From DQG towards DQG+T1+T2, one inequality at a time: the borylmethyl cation (H₂BCH₂⁺) with B–C at 1.8 Å, (6e, 8o)

The model geometry is C2v, with these bond lengths in Å: B–C 1.48; C–H1, C–H2 1.10; B–H3, B–H4 1.21. Angles: H1–C–B 123°, H3–B–C 120°. Dihedral: H1–C–B–H3 90°. From there B–C is set to 1.8 Å, the pieces moving rigidly. H is the Coulomb Hamiltonian of 6 electrons in the 8 natural orbitals of a ¹A₁ CASSCF/cc-pVDZ solution, with 4 inner orbitals (3 a₁, 1 b₂) kept full. This finite model is defined by its integrals in double precision, and its lower bounds say nothing about the continuum.

Orbitals (C2v labels; main atomic weights; outer means beyond the valence shells):
1 (a₁): σ(C–H); C 2s 40%, H1/H2 1s 39%
2 (b₁): σ(C–H); C 2p 60%, H1/H2 1s 38%
3 (a₁): σ(B–C); C 2p 45%, B 2p 28%
4 (a₁): σ*(B–C); B 2p 34%, C 2p 30%, B 2s 17%
5 (b₁): σ*(C–H); H1/H2 1s 60%, C 2p 37%
6 (a₁): σ*(B–C, C–H); H1/H2 1s 48%, C 2s 34%
7 (b₂): C 2p
8 (b₁): outer C d

The determinant Φ with occupations |22200000⟩ lies at −64.4965 hartree. E is H's lowest singlet eigenvalue, in millihartree (mEh) from there, and −E will be called the correlation energy. Starting from the DQG lower bound, how much does each short violated inequality of type T1 or T2 buy?

Energy bounds are rounded outwards (lower ones down, upper ones up). The gaps and percentages that follow come from the printed numbers.

⟨H⟩ is linear in the one- and two-electron density matrices (the moments), so its minimum under conditions that every state obeys is a lower bound, here certified in interval arithmetic. The minimizing moments are called the optimum. With annihilators a, occupations n = a†a and their total N, ⟨B†B⟩ ≥ 0 for any linear combination B of monomials aa (D), a†a† (Q) or a†a (G). For aaa (T1) or a†aa (T2), the three-electron terms cancel in ⟨B†B + BB†⟩ ≥ 0. The moments are spin-invariant, and obey the sum rules ⟨X(N − 6)⟩ = ⟨XS_z⟩ = 0 for X = 1 or a†a.

Full CI (358 ¹A₁ functions) gives a state Ψ with the leading weights |22200000⟩ 0.959, |22000020⟩ 0.0062, |11201100⟩ 0.0060, |22020000⟩ 0.0060, |20202000⟩ 0.0045, |21111000⟩ 0.0025 and occupations 1.981, 1.975, 1.961, 0.022, 0.021, 0.018, 0.016, 0.006. Ψ proves E ≤ −75.879 and is numerically exact, so a lower bound's gap to that is its own slack. DQG gives E ≥ −89.73, a gap of 18% of the correlation energy, and DQG+T1+T2 gives E ≥ −76.112 (0.31%, in 1.9 s). Each step below finds a few monomials that expose a violation in the last optimum, imposes the condition on all their combinations (a small block of its matrix), and minimizes again. Progress is given as a share of the way from DQG to DQG+T1+T2. Moments are uncertified, and those of the DQG optimum include the occupations 1.974, 1.968, 1.953, 0.027, 0.025, 0.024, 0.021, 0.009.

Step 1. The optimum violates T2 on orbitals 1, 2 [σ(C–H)] and 3 [σ(B–C)]. Take B₁ = a†₁↓a₃↑a₂↑ and B₂ = a†₃↓a₃↑a₂↑ (braces are anticommutators).
rounded mean of | Ψ | DQG
{B₁†, B₁} = (1−n₁↓)n₂↑n₃↑ + n₁↓(1−n₂↑)(1−n₃↑) = n₁↓ − n₁↓n₂↑ − n₁↓n₃↑ + n₂↑n₃↑ | 0.0054 | 0.0028
{B₂†, B₂} = n₂↑n₃↑(1−n₃↓) + (1−n₂↑)(1−n₃↑)n₃↓ | 0.0024 | 0.0012
{B₁†, B₂} = −[n₂↑n₃↑ − (1−n₂↑)(1−n₃↑)]a†₃↓a₁↓ = (1 − n₂↑ − n₃↑)a†₃↓a₁↓ | 0.0007 | 0.0042
In the last column the cross term's size exceeds the Cauchy–Schwarz limit √(0.0028×0.0012) = 0.0018. For B = B₁ − B₂, ⟨B†B + BB†⟩ = 0.0028 + 0.0012 − 2×0.0042 = −0.0044, against 0.0064 in Ψ. Then E ≥ −89.51, up by 0.22, and 1.6% of the way.

Step 2. The optimum violates T1 on orbitals 2 [σ(C–H)], 5 [σ*(C–H)] and 6 [σ*(B–C, C–H)]. Take B₁ = a₆↓a₆↑a₅↑ and B₂ = a₅↑a₂↓a₂↑.
rounded mean of | Ψ | after step 1
{B₁†, B₁} = n₅↑n₆↑n₆↓ + (1−n₅↑)(1−n₆↑)(1−n₆↓) = 1 − n₅↑ − n₆↑ − n₆↓ + n₅↑n₆↑ + n₅↑n₆↓ + n₆↑n₆↓ | 0.9781 | 0.9789
{B₂†, B₂} = n₂↑n₂↓n₅↑ + (1−n₂↑)(1−n₂↓)(1−n₅↑) | 0.0036 | 0.0014
{B₁†, B₂} = [n₅↑ + (1−n₅↑)]a†₆↑a†₆↓a₂↓a₂↑ = a†₆↑a†₆↓a₂↓a₂↑ | −0.0378 | −0.0517
In the last column the cross term's size exceeds the Cauchy–Schwarz limit √(0.9789×0.0014) = 0.0370. For B = B₁ + 14B₂, ⟨B†B + BB†⟩ = 0.9789 + 196×0.0014 − 28×0.0517 = −0.1943, against 0.6253 in Ψ. Then E ≥ −89.46, up by 0.05, and 2.0% of the way.

Step 3. The optimum violates T1 on orbitals 1 [σ(C–H)], 4 [σ*(B–C)], 6 [σ*(B–C, C–H)] and 7 [C 2p]. Take B₁ = a₇↑a₄↑a₁↑ and B₂ = a₇↑a₆↑a₁↑.
rounded mean of | Ψ | after step 2
{B₁†, B₁} = n₁↑n₄↑n₇↑ + (1−n₁↑)(1−n₄↑)(1−n₇↑) = 1 − n₁↑ − n₄↑ − n₇↑ + n₁↑n₄↑ + n₁↑n₇↑ + n₄↑n₇↑ | 0.0069 | 0.0035
{B₂†, B₂} = n₁↑n₆↑n₇↑ + (1−n₁↑)(1−n₆↑)(1−n₇↑) | 0.0034 | 0.0013
{B₁†, B₂} = [n₁↑n₇↑ − (1−n₁↑)(1−n₇↑)]a†₄↑a₆↑ = −(1 − n₁↑ − n₇↑)a†₄↑a₆↑ | −0.0023 | −0.0032
In the last column the cross term's size exceeds the Cauchy–Schwarz limit √(0.0035×0.0013) = 0.0021. For B = B₁ + B₂, ⟨B†B + BB†⟩ = 0.0035 + 0.0013 − 2×0.0032 = −0.0016, against 0.0057 in Ψ. Then E ≥ −89.43, up by 0.03, and 2.2% of the way.

Step 4. The optimum violates T2 on orbitals 1, 2 [σ(C–H)], 4 [σ*(B–C)] and 6 [σ*(B–C, C–H)]. Take B₁ = a†₆↓a₂↑a₁↑, B₂ = a†₂↓a₄↑a₁↑ and B₃ = a†₂↓a₆↑a₁↑.
rounded mean of | Ψ | after step 3
{B₁†, B₁} = n₁↑n₂↑(1−n₆↓) + (1−n₁↑)(1−n₂↑)n₆↓ = n₆↓ + n₁↑n₂↑ − n₁↑n₆↓ − n₂↑n₆↓ | 0.9762 | 0.9786
{B₂†, B₂} = n₁↑(1−n₂↓)n₄↑ + (1−n₁↑)n₂↓(1−n₄↑) | 0.0058 | 0.0036
{B₃†, B₃} = n₁↑(1−n₂↓)n₆↑ + (1−n₁↑)n₂↓(1−n₆↑) | 0.0045 | 0.0034
{B₁†, B₂} = −[n₁↑ + (1−n₁↑)]a†₂↑a†₂↓a₆↓a₄↑ = −a†₂↑a†₂↓a₆↓a₄↑ | 0.0081 | 0.0015
{B₁†, B₃} = −[n₁↑ + (1−n₁↑)]a†₂↑a†₂↓a₆↓a₆↑ = −a†₂↑a†₂↓a₆↓a₆↑ | 0.0378 | 0.0516
{B₂†, B₃} = [n₁↑(1−n₂↓) − (1−n₁↑)n₂↓]a†₄↑a₆↑ = (n₁↑ − n₂↓)a†₄↑a₆↑ | −0.0016 | −0.0034
For B = B₁ − 8B₂ − 12B₃, the last column gives ⟨B†B + BB†⟩ = 0.9786 + 64×0.0036 + 144×0.0034 − 16×0.0015 − 24×0.0516 − 192×0.0034 = −0.2166, against 0.6514 in Ψ. Then E ≥ −89.30, up by 0.13, and 3.2% of the way.

Step 5. The optimum violates T2 on orbitals 1, 2 [σ(C–H)] and 3 [σ(B–C)]. Take B₁ = a†₂↓a₃↑a₁↑, B₂ = a†₁↓a₃↑a₂↑ and B₃ = a†₃↓a₃↑a₂↑.
rounded mean of | Ψ | after step 4
{B₁†, B₁} = n₁↑(1−n₂↓)n₃↑ + (1−n₁↑)n₂↓(1−n₃↑) = n₂↓ − n₁↑n₂↓ + n₁↑n₃↑ − n₂↓n₃↑ | 0.0080 | 0.0079
{B₂†, B₂} = (1−n₁↓)n₂↑n₃↑ + n₁↓(1−n₂↑)(1−n₃↑) | 0.0054 | 0.0048
{B₃†, B₃} = n₂↑n₃↑(1−n₃↓) + (1−n₂↑)(1−n₃↑)n₃↓ | 0.0024 | 0.0021
{B₁†, B₂} = −[n₃↑ + (1−n₃↑)]a†₁↑a†₁↓a₂↓a₂↑ = −a†₁↑a†₁↓a₂↓a₂↑ | −0.0042 | −0.0051
{B₁†, B₃} = −[n₃↑ + (1−n₃↑)]a†₁↑a†₃↓a₂↓a₂↑ = −a†₁↑a†₃↓a₂↓a₂↑ | −0.0003 | 0.0015
{B₂†, B₃} = −[n₂↑n₃↑ − (1−n₂↑)(1−n₃↑)]a†₃↓a₁↓ = (1 − n₂↑ − n₃↑)a†₃↓a₁↓ | 0.0007 | 0.0032
For B = B₁ + B₂ − B₃, the last column gives ⟨B†B + BB†⟩ = 0.0079 + 0.0048 + 0.0021 − 2×0.0051 − 2×0.0015 − 2×0.0032 = −0.0048, against 0.0066 in Ψ. Then E ≥ −89.04, up by 0.26, and 5.1% of the way.

Step 6. The optimum violates T1 on orbitals 2 [σ(C–H)], 5 [σ*(C–H)], 6 [σ*(B–C, C–H)] and 8 [outer C d]. Take B₁ = a₈↓a₈↑a₅↑, B₂ = a₆↓a₆↑a₅↑ and B₃ = a₅↑a₂↓a₂↑.
rounded mean of | Ψ | after step 5
{B₁†, B₁} = n₅↑n₈↑n₈↓ + (1−n₅↑)(1−n₈↑)(1−n₈↓) = 1 − n₅↑ − n₈↑ − n₈↓ + n₅↑n₈↑ + n₅↑n₈↓ + n₈↑n₈↓ | 0.9856 | 0.9847
{B₂†, B₂} = n₅↑n₆↑n₆↓ + (1−n₅↑)(1−n₆↑)(1−n₆↓) | 0.9781 | 0.9793
{B₃†, B₃} = n₂↑n₂↓n₅↑ + (1−n₂↑)(1−n₂↓)(1−n₅↑) | 0.0036 | 0.0025
{B₁†, B₂} = [n₅↑ + (1−n₅↑)]a†₈↑a†₈↓a₆↓a₆↑ = a†₈↑a†₈↓a₆↓a₆↑ | 0.0020 | 0.0040
{B₁†, B₃} = [n₅↑ + (1−n₅↑)]a†₈↑a†₈↓a₂↓a₂↑ = a†₈↑a†₈↓a₂↓a₂↑ | −0.0253 | −0.0404
{B₂†, B₃} = [n₅↑ + (1−n₅↑)]a†₆↑a†₆↓a₂↓a₂↑ = a†₆↑a†₆↓a₂↓a₂↑ | −0.0378 | −0.0496
For B = B₁ + B₂ + 16B₃, the last column gives ⟨B†B + BB†⟩ = 0.9847 + 0.9793 + 256×0.0025 + 2×0.0040 − 32×0.0404 − 32×0.0496 = −0.2680, against 0.8701 in Ψ. Then E ≥ −88.94, up by 0.10, and 5.8% of the way.

Step 7. The optimum violates T2 on orbitals 4 [σ*(B–C)], 5 [σ*(C–H)] and 6 [σ*(B–C, C–H)]. Take B₁ = a†₅↓a₆↑a₄↑ and B₂ = a†₆↓a₅↑a₄↑.
rounded mean of | Ψ | after step 6
{B₁†, B₁} = n₄↑(1−n₅↓)n₆↑ + (1−n₄↑)n₅↓(1−n₆↑) = n₅↓ − n₄↑n₅↓ + n₄↑n₆↑ − n₅↓n₆↑ | 0.0063 | 0.0059
{B₂†, B₂} = n₄↑n₅↑(1−n₆↓) + (1−n₄↑)(1−n₅↑)n₆↓ | 0.0044 | 0.0025
{B₁†, B₂} = −[n₄↑ + (1−n₄↑)]a†₆↑a†₆↓a₅↓a₅↑ = −a†₆↑a†₆↓a₅↓a₅↑ | −0.0039 | −0.0046
In the last column the cross term's size exceeds the Cauchy–Schwarz limit √(0.0059×0.0025) = 0.0038. For B = B₁ + 2B₂, ⟨B†B + BB†⟩ = 0.0059 + 4×0.0025 − 4×0.0046 = −0.0025, against 0.0083 in Ψ. Then E ≥ −88.93, up by 0.01, and 5.9% of the way.

Step 8. The optimum violates T2 on orbitals 1 [σ(C–H)], 3 [σ(B–C)], 4 [σ*(B–C)] and 6 [σ*(B–C, C–H)]. Take B₁ = a†₄↓a₃↑a₁↑, B₂ = a†₁↓a₆↑a₃↑ and B₃ = a†₃↓a₆↑a₁↑.
rounded mean of | Ψ | after step 7
{B₁†, B₁} = n₁↑n₃↑(1−n₄↓) + (1−n₁↑)(1−n₃↑)n₄↓ = n₄↓ + n₁↑n₃↑ − n₁↑n₄↓ − n₃↑n₄↓ | 0.9694 | 0.9723
{B₂†, B₂} = (1−n₁↓)n₃↑n₆↑ + n₁↓(1−n₃↑)(1−n₆↑) | 0.0200 | 0.0181
{B₃†, B₃} = n₁↑(1−n₃↓)n₆↑ + (1−n₁↑)n₃↓(1−n₆↑) | 0.0048 | 0.0026
{B₁†, B₂} = −[n₃↑ + (1−n₃↑)]a†₁↑a†₁↓a₆↑a₄↓ = −a†₁↑a†₁↓a₆↑a₄↓ | −0.0219 | −0.0370
{B₁†, B₃} = [n₁↑ + (1−n₁↑)]a†₃↑a†₃↓a₆↑a₄↓ = a†₃↑a†₃↓a₆↑a₄↓ | −0.0310 | −0.0432
{B₂†, B₃} = −[n₆↑ + (1−n₆↑)]a†₃↑a†₃↓a₁↓a₁↑ = −a†₃↑a†₃↓a₁↓a₁↑ | −0.0029 | −0.0040
For B = B₁ + 4B₂ + 13B₃, the last column gives ⟨B†B + BB†⟩ = 0.9723 + 16×0.0181 + 169×0.0026 − 8×0.0370 − 26×0.0432 − 104×0.0040 = −0.1339, against 0.8178 in Ψ. Then E ≥ −88.90, up by 0.03, and 6.1% of the way.

Some later steps, taken in the same way:
step | type | the block's lowest eigenvalue | E ≥ | of the way | gap over −E
10 | T1 | −0.00072 | −88.81 | 6.8% | 17%
15 | T1 | −0.00059 | −88.54 | 8.7% | 17%
20 | T2 | −0.00019 | −88.46 | 9.3% | 17%
30 | T2 | −0.00054 | −88.29 | 11% | 16%
40 | T2 | −0.00017 | −88.12 | 12% | 16%

At step 10, withdrawing the block of step 1, 2, 3, 4, 5, 6, 7 or 8 would cost under 0.01, under 0.01, under 0.01, 0.09, 0.24, 0.10, under 0.01 or 0.01 mEh. After step 40, the whole matrices still have an eigenvalue of −0.0043 in T1 and −0.0081 in T2.